A dilute three-dimensional Bose gas with one repulsive step

Spinless bosons fill space, with ħ = mass = 1 and a pair potential v(r) that is 36 up to r = 1 and 0 beyond. We bound the ground-state energy per particle, e, in the thermodynamic limit, at the densities n = 0.00005, n = 5×10⁻⁸, n = 10⁻¹⁰ and n = 2×10⁻¹³.

Bounds on e are rounded outwards (lower ones down, upper ones up), and the gaps between them come from the printed numbers. Each k² is rounded down.

Solve ∇²f = vf outwards, with sinh(κr)/r and cosh(κr)/r, κ = √v: κ = 6 gives f′/f = 5.0001 at r = 1. Matching 1 − a/r gives the scattering length a = 5.0001/6.0001 = 0.83334. Energies marked * are in units of the dilute limit, 2πna. The mean field would give e* ≤ 14.400.

Dyson's lemma. If −∇²f + vf = k²f has f > 0 and f′ ≥ 0 up to R, then integrating along rays in the other particles' Voronoi cells gives H ≥ k²X/2, where X counts the particles with a neighbour within R. The others form a packing, so their share is at most √2/(nR³) (Hales), and e ≥ k²(1 − share)/2.

From above, take such an f with f′(b) just above 0, scaled to 1 from b on. Its product over pairs has e = (n/2)∫g(v − ½∇²ln f) (Jackson–Feenberg). The bracket is nonnegative, and as f ≤ 1 the pair distribution obeys g ≤ f²/(1 − h)², with h = n∫(1 − f²). So e ≤ e₂/(1 − h)², where e₂ = (n/2)∫(f′² + vf²).

Quantity | n = 0.00005 | n = 5×10⁻⁸ | n = 10⁻¹⁰ | n = 2×10⁻¹³
na³ | 0.0000289 | 2.89×10⁻⁸ | 5.79×10⁻¹¹ | 1.16×10⁻¹³
R | 38 | 370 | 3200 | 26000
k² | 0.0000474 | 4.95×10⁻⁸ | 7.63×10⁻¹¹ | 1.42×10⁻¹³
packed share | 0.5155 | 0.558 | 0.4316 | 0.402
e* ≥ | 0.0438 | 0.0417 | 0.0414 | 0.0405
b | 15 | 150 | 1000 | 8000
h | 0.02425 | 0.00236 | 0.000210 | 0.0000268
e₂* | 1.07069 | 1.0067 | 1.0010 | 1.0001
e* ≤ | 1.1246 | 1.0115 | 1.0015 | 1.0002

Cells (Lieb–Yngvason). In Neumann cells of side ℓ, keep a share η of the kinetic energy, with gap Δ = ηπ²/(2ℓ²), and turn the rest into UX, with U = (1 − η)k²/2. In the constant state |0⟩ of p particles, let q be the chance that a pair is within R, and q₀ ≤ 1 its value without walls. Then ⟨X⟩ ≥ x = p(q/q₀)(1 − (1 − q₀)^(p−1)), and counting pairs gives ⟨X²⟩/⟨X⟩ ≤ w = min(p, p(p − 1)q[2 + (p − 2)(4q₀ + (p − 3)q)]/x). Since X ≥ X|0⟩⟨0|X/⟨X⟩, the cell's energy Eₚ is at least the smaller root of E² − (Δ + Uw)E + ΔUx, and E₁ = 0. If Eₚ ≥ μp − c up to a p at which Eₚ ≥ μp, superadditivity extends that to all p, and e ≥ μ − c/(nℓ³). The tables show a few p, and their x, w and Eₚ* use unrounded inputs.

n = 0.00005: ℓ = 35, R = 15, k² = 0.000821 and η = 0.36 give Δ* = 5.54, U* = 1.00 and q = 0.1929. Take μ* = 0.2853.
p | 2 | 4 | 6
x | 0.3857 | 1.635 | 3.035
w | 2.000 | 4.000 | 6.000
Eₚ* | 0.2957 | 1.072 | 1.713
Eₚ* − μ*p | −0.2749 | −0.0692 | 0.0012
The worst of all p ≤ 6 is p = 1, so e* ≥ 0.2853 − 0.2853/2.14375, which certifies 0.152.

n = 5×10⁻⁸: ℓ = 430, R = 110, k² = 0.0000019 and η = 0.26 give Δ* = 26.5, U* = 2.69 and q = 0.05165. Take μ* = 0.5768.
p | 2 | 3 | 10 | 17
x | 0.1033 | 0.2990 | 3.537 | 8.609
w | 2.000 | 2.363 | 9.379 | 17.00
Eₚ* | 0.2323 | 0.6612 | 5.443 | 9.831
Eₚ* − μ*p | −0.9213 | −1.0692 | −0.325 | 0.0254
The worst of all p ≤ 17 is p = 3, so e* ≥ 0.5768 − 1.0692/3.97535, which certifies 0.307.

n = 10⁻¹⁰: ℓ = 4600, R = 690, k² = 7.62×10⁻⁹ and η = 0.18 give Δ* = 80.2, U* = 5.97 and q = 0.01187. Take μ* = 0.9645.
p | 2 | 4 | 9 | 18 | 27
x | 0.02374 | 0.1404 | 0.8136 | 3.249 | 7.015
w | 2.000 | 2.167 | 3.041 | 6.432 | 12.52
Eₚ* | 0.1235 | 0.7273 | 4.132 | 15.01 | 26.05
Eₚ* − μ*p | −1.8055 | −3.1307 | −4.5485 | −2.351 | 0.0085
The worst of all p ≤ 27 is p = 9, so e* ≥ 0.9645 − 4.5485/9.7336, which certifies 0.497.

n = 2×10⁻¹³: ℓ = 48000, R = 4800, k² = 2.26×10⁻¹¹ and η = 0.11 give Δ* = 225, U* = 9.60 and q = 0.003733. Take μ* = 1.308.
p | 2 | 11 | 22 | 44 | 66
x | 0.007467 | 0.4030 | 1.654 | 6.476 | 14.05
w | 2.000 | 2.466 | 3.913 | 9.961 | 20.67
Eₚ* | 0.06609 | 3.553 | 14.40 | 52.11 | 91.40
Eₚ* − μ*p | −2.54991 | −10.835 | −14.376 | −5.442 | 5.072
The worst of all p ≤ 66 is p = 22, so e* ≥ 1.308 − 14.376/22.1184, which certifies 0.658.

Result | n = 0.00005 | n = 5×10⁻⁸ | n = 10⁻¹⁰ | n = 2×10⁻¹³
e* ≥, cells reoptimized for Temple's Ux(Δ − Uw)/(Δ − Ux) | 0.127 | 0.269 | 0.477 | 0.651
best gap/upper bound | 86% | 70% | 50% | 34%